Forces and potentials from energy bounds for ¹Σg⁺, ³Σu⁺ and ¹Σu⁺ in F₂¹⁶⁺ at R = 1.25 bohr

Two electrons move in the continuum around fixed nuclei: F(1) and F(2) are a distance R apart, where R = 1.25. In atomic units Ĥ = h₁ + h₂ + 1/r₁₂, with h = −∇²/2 − 9/r_F(1) − 9/r_F(2). Energies omit the nuclear repulsion, 81/1.25 = 64.8. The point group is D∞h, of whose rotations about the z axis only multiples of 45° are used to sort the states. In each of the sectors ¹Σg⁺ (totally symmetric), ³Σu⁺ (transforming like z) and ¹Σu⁺, the levels are E₀ ≤ E₁ ≤ …, with each multiplet counted once. What does an enclosure of E₀ prove about the exact state?

Bounds are rounded outwards (lower ones and ρ down, upper ones up), and the factor 2λ + 2c − s is rounded up. Relative widths come from the printed numbers.

Certified lower bounds on the levels of h include −47.723 (1σg), −47.705 (1σu), −20.854 (2σg) and −15.947 (3σg). Their sums bound the levels of Ĥ, as the repulsion is positive. Bazley's projection, 1/r₁₂ ≥ (Q r₁₂ Q)⁻¹ with Q spanned by the pairs of 23 orbitals, restores part of it:

sector | some low configurations without repulsion | Bazley's E₀ ≥ | Bazley's E₁ ≥
¹Σg⁺ | (1σg)² −95.446, (1σu)² −95.410, 1σg 2σg −68.577 | −94.624 | −90.592
³Σu⁺ | 1σg 1σu −95.428, 1σu 2σg −68.559, 1σu 3σg −63.652 | −94.624 | −67.118
¹Σu⁺ | 1σg 1σu −95.428, 1σu 2σg −68.559, 1σu 3σg −63.652 | −90.593 | −67.028

A normalized ψ of K correlated Gaussians has λ = ⟨Ĥ⟩ and r = (Ĥ − λ)ψ. Even with half its kinetic energy, h is certified to stay above −107. So with T the electrons' kinetic energy and any s > 0, Ĥ + c ≥ (T + s)/2 for c = 214 + s/2. Given ρ ≤ E₁ and μ ≥ ⟨r|(Ĥ + c)⁻¹|r⟩, the weighted Temple inequality bounds λ − E₀ by ε = μ(ρ + c)/(ρ − λ). Where Bazley's bound on E₀ is closer, ε is the distance to that. The part χ of ψ orthogonal to the exact state lies above ρ and has ⟨χ|Ĥ − E₀|χ⟩ ≤ ε, so ‖χ‖² ≤ b = ε/(ρ − λ) and ⟨χ|T|χ⟩ ≤ τ = 2ε + (2λ + 2c − s)b. By hydrogen's inequality ⟨χ|1/r|χ⟩ ≤ ‖χ‖‖∇χ‖, its 1/r₁₂ is at most √(bτ), and its Σ1/r over both electrons twice that. For an operator A ≥ 0, √⟨A⟩ obeys the triangle inequality, so the exact mean lies between the two values (√⟨ψ|A|ψ⟩ ± √⟨χ|A|χ⟩)², once the larger is divided by 1 − b. Each step is rounded outwards, with μ covering the rounding of λ, and each ± has one more unit in its last digit for the rounding of the root before it.

¹Σg⁺ has ρ = −90.6, s = 50 and c = 239. Some smaller bases give:

K | λ | μ | ε | b | τ | √(T in ψ) ± √τ | exact T
8 | −94.596 | 0.0564 | 0.028 | 0.00701 | 1.74 | 9.00 ± 1.33 | [58, 108]
16 | −94.6175 | 0.00328 | 0.0065 | 0.00162 | 0.400 | 8.997 ± 0.634 | [69, 93]
32 | −94.61880 | 0.000259 | 0.00520 | 0.00130 | 0.321 | 8.997 ± 0.568 | [71, 92]

At K = 64 (5.1 s), λ = −94.618901 and μ = 8.76×10⁻⁶. Rounding up, ε = 0.000324, b = 0.000324/4.018901 = 8.07×10⁻⁵, τ = 2·0.000324 + 238.77·8.07×10⁻⁵ = 0.0200 and √(bτ) = 0.00128.

A | mean in ψ | its root ± √(bound in χ) | exact mean | relative width
T | 80.9398 | 8.997 ± 0.143 | [78.3, 83.6] | 6.5%
1/r₁₂ | 0.80483 | 0.8971 ± 0.0359 | [0.74, 0.88] | 17%
Σ1/r_F(1) | 9.79798 | 3.1302 ± 0.0507 | [9.48, 10.12] | 6.5%

³Σu⁺ has ρ = −67.12, s = 50 and c = 239. Some smaller bases give:

K | λ | μ | ε | b | τ | √(T in ψ) ± √τ | exact T
8 | −94.596 | 0.0564 | 0.028 | 0.00102 | 0.300 | 8.996 ± 0.549 | [71, 92]
16 | −94.6175 | 0.00327 | 0.0065 | 0.000237 | 0.0696 | 8.997 ± 0.265 | [76.2, 85.9]
32 | −94.618766 | 0.000140 | 0.000876 | 3.19×10⁻⁵ | 0.00937 | 8.9968 ± 0.0969 | [79.2, 82.7]

At K = 64 (5.0 s), λ = −94.6188143 and μ = 7.27×10⁻⁶. Rounding up, ε = 0.0000455, b = 0.0000455/27.4988143 = 1.66×10⁻⁶, τ = 2·0.0000455 + 238.77·1.66×10⁻⁶ = 0.000488 and √(bτ) = 2.85×10⁻⁵.

A | mean in ψ | its root ± √(bound in χ) | exact mean | relative width
T | 80.94149 | 8.9967 ± 0.0222 | [80.54, 81.35] | 1.0%
1/r₁₂ | 0.804761 | 0.89708 ± 0.00535 | [0.795, 0.815] | 2.5%
Σ1/r_F(1) | 9.798059 | 3.13019 ± 0.00756 | [9.750, 9.846] | 0.98%

¹Σu⁺ has ρ = −67.03, s = 50 and c = 239. Some smaller bases give:

K | λ | μ | ε | b | τ | √(T in ψ) ± √τ | exact T
16 | −89.9572 | 0.00629 | 0.0472 | 0.00206 | 0.606 | 8.686 ± 0.780 | [62, 90]
32 | −89.96003 | 0.000532 | 0.00399 | 0.000175 | 0.0514 | 8.686 ± 0.228 | [71.5, 79.5]
64 | −89.960235 | 2.72×10⁻⁵ | 0.000204 | 8.90×10⁻⁶ | 0.00262 | 8.6857 ± 0.0513 | [74.5, 76.4]

At K = 128 (16 s), λ = −89.9602438 and μ = 3.59×10⁻⁶. Rounding up, ε = 0.0000270, b = 0.0000270/22.9302438 = 1.18×10⁻⁶, τ = 2·0.0000270 + 248.08·1.18×10⁻⁶ = 0.000347 and √(bτ) = 2.03×10⁻⁵.

A | mean in ψ | its root ± √(bound in χ) | exact mean | relative width
T | 75.44187 | 8.6857 ± 0.0188 | [75.11, 75.77] | 0.87%
1/r₁₂ | 5.307197 | 2.30374 ± 0.00452 | [5.286, 5.329] | 0.81%
Σ1/r_F(1) | 9.483851 | 3.07959 ± 0.00639 | [9.444, 9.524] | 0.84%

The total energy E is E₀ ∈ [λ − ε, λ] plus the centres' own 64.8. The virial theorem gives the force on a uniform stretch, −R dE/dR = E + ⟨T⟩:

state | E | E + ⟨T⟩ | dE/dR | the frame tends to
¹Σg⁺ | [−29.8193, −29.8189] | [48.4807, 53.7811] | [−43.1, −38.7] | expand
³Σu⁺ | [−29.8189, −29.8188] | [50.7211, 51.5312] | [−41.23, −40.57] | expand
¹Σu⁺ | [−25.1603, −25.1602] | [49.9497, 50.6098] | [−40.49, −39.95] | expand

The exact means are ordered (with chains of overlapping ones in braces) as follows.
T: ¹Σu⁺ < {¹Σg⁺, ³Σu⁺}
1/r₁₂: {¹Σg⁺, ³Σu⁺} < ¹Σu⁺
Σ1/r_F(1): {¹Σu⁺, ¹Σg⁺, ³Σu⁺}, where ¹Σu⁺ lies below ³Σu⁺